Cutting the olympicenyl anion into fragments: lower bounds in the extended Hubbard model

The neutral parent is C₁₉H₁₁, with the SMILES [CH]1C=Cc2ccc3ccc4cccc5cc1c2c3c45. Its 19 carbons, numbered in that order, have one π orbital each, and the 23 bonds are 1–2–…–19, 1–16, 4–17, 7–18, 10–19 and 14–19. The Hamiltonian is H = −t Σ hᵢⱼ + U Σ nᵢ↑nᵢ↓ + V Σ (nᵢ − 1)(nⱼ − 1), where hᵢⱼ = Σσ (c†ᵢσ cⱼσ + h.c.) hops along a bond. Here t = 1, U = 12 and V = 1 on the bonds, so energies are in units of t.

We bound E₀, the lowest energy of this finite lattice model with 20 π electrons, using interacting pieces of at most six atoms.

Bounds are rounded outwards (lower ones down, upper ones up, after a tiny safety margin that can shift even round values). Gaps and percentages come from the printed numbers.

From above, the best determinant found, which breaks spin symmetry with |n↑ − n↓| up to 0.97, gives 6.629 and a matrix-product state of bond dimension 200 gives E₀ ≤ 4.612, with a hopping energy of −12.0. For a lower bound, put xᵢ = nᵢ − 1 and qᵢ = xᵢ²/2. Since Σxᵢ = 1, the on-site terms equal 12Σqᵢ + 6, and any multiple μ(Σxᵢ − 1) can be subtracted. If H is cut into pieces, E₀ is at least the sum of their lowest eigenvalues, each taken over all electron numbers N and spins S (Anderson's bound).

Start with the bonds. Each term is shared equally among those of the 23 pieces that contain it. Here μ = 5.4, which leaves a constant of 11.4. Like pieces share a row.

piece | how many | N, S | energy ≥
−h₁₂ + 6(q₁ + q₂) − 2.7(x₁ + x₂) + x₁x₂ | 6 | 2, 0 | −0.7016
−h₁,₁₆ + 6q₁ + 4q₁₆ − 2.7x₁ − 1.8x₁₆ + x₁x₁₆ | 10 | 2, 0 | −0.8535
−h₄,₁₇ + 4(q₄ + q₁₇) − 1.8(x₄ + x₁₇) + x₄x₁₇ | 7 | 2, 0 | −1.0001

So E₀ ≥ 11.4 − 6×0.7016 − 10×0.8535 − 7×1.0001 = −8.3453. The pieces' ground states disagree: ⟨q₁⟩ is 0.055 in {1, 2} but 0.079 in {1, 16} (the symmetry-averaged trial state has 0.035). Moving a little of a term to the piece where it contributes the higher energy raises the sum.

The next table tunes the shares, then adds a free-electron piece that spans the whole graph (its minimum is −Σ|one-electron levels|), and then lets overlapping pieces trade terms Sᵢ·Sⱼ, xᵢxⱼ and longer hops that cancel in the sum. Each entry has its own tuned μ.

pieces | how many | atoms in each | equal | tuned | free piece | trades | gap/hopping energy | seconds
bonds | 23 | 2 | −8.35 | −8.25 | −6.45 | −6.45 | 92% | 3.2
stars (an atom and its neighbours) | 19 | 3–4 | 0.25 | 1.76 | 1.76 | 1.82 | 23% | 6.6
connected triples | 35 | 3 | −1.30 | −0.22 | −0.22 | −0.19 | 40% | 9.4
hexagons | 5 | 6 | 2.50 | 2.57 | 2.57 | 2.58 | 17% | 20
connected sets of four | 62 | 4 | −0.66 | 2.06 | 2.06 | 2.20 | 20% | 78
bonds with all their neighbours | 23 | 4–6 | 0.91 | 2.61 | 2.61 | 2.76 | 15% | 73

For the bonds with all their neighbours, the three steps remove 46%, 0% and 4% of the equal shares' gap.

Here is a whole certificate on the hexagons, with the shares from the column “tuned” rounded. Here μ = 4.2, which leaves a constant of 10.2. Copies are images under the twofold symmetry of H. A piece's slack is its mean in the symmetry-averaged trial state less its bound.

piece | copies | N, S | energy ≥ | slack
−(h₁₂ + h₁,₁₆ + h₂₃ + h₃₄) − 0.4(h₄,₁₇ + h₁₆,₁₇) + 12(q₁ + q₂ + q₃) + 5.9q₄ + 6q₁₆ + 3.4q₁₇ − 4.2(x₁ + x₂ + x₃) − 2x₄ − 2.2x₁₆ − 1.2x₁₇ + x₁x₂ + x₁x₁₆ + x₂x₃ + x₃x₄ + 0.7(x₄x₁₇ + x₁₆x₁₇) | 2 | 6, 0 | −1.497 | 0.320
−(h₄₅ + h₅₆ + h₆₇) − 0.6h₄,₁₇ − 0.5h₇,₁₈ − 0.4h₁₇,₁₈ + 6.1q₄ + 12(q₅ + q₆) + 6q₇ + 4.1q₁₇ + 3.6q₁₈ − 2.2x₄ − 4.2(x₅ + x₆) − 2.1x₇ − 1.5x₁₇ − 1.3x₁₈ + x₄x₅ + x₅x₆ + x₆x₇ + 0.3x₄x₁₇ + 0.5x₇x₁₈ + 0.6x₁₇x₁₈ | 2 | 7, 1/2 | −1.564 | 0.489
−(h₁₄,₁₅ + h₁₅,₁₆) − 0.6(h₁₄,₁₉ + h₁₆,₁₇ + h₁₇,₁₈ + h₁₈,₁₉) + 6(q₁₄ + q₁₆) + 12q₁₅ + 4.5(q₁₇ + q₁₉) + 4.8q₁₈ − 2(x₁₄ + x₁₆) − 4.2x₁₅ − 1.5(x₁₇ + x₁₉) − 1.6x₁₈ + x₁₄x₁₅ + x₁₅x₁₆ + 0.3(x₁₄x₁₉ + x₁₆x₁₇) + 0.4(x₁₇x₁₈ + x₁₈x₁₉) | 1 | 6, 0 | −1.592 | 0.506

So E₀ ≥ 10.2 − 2×1.497 − 2×1.564 − 1.592 = 2.486. The slacks of all copies add up to 2.124, which is this certificate's gap up to rounding, and 46% of that lies in the piece on {4, 5, 6, 7, 17, 18} and its image. The best entry in the table of all the cuts gives 2.76 ≤ E₀ ≤ 4.612.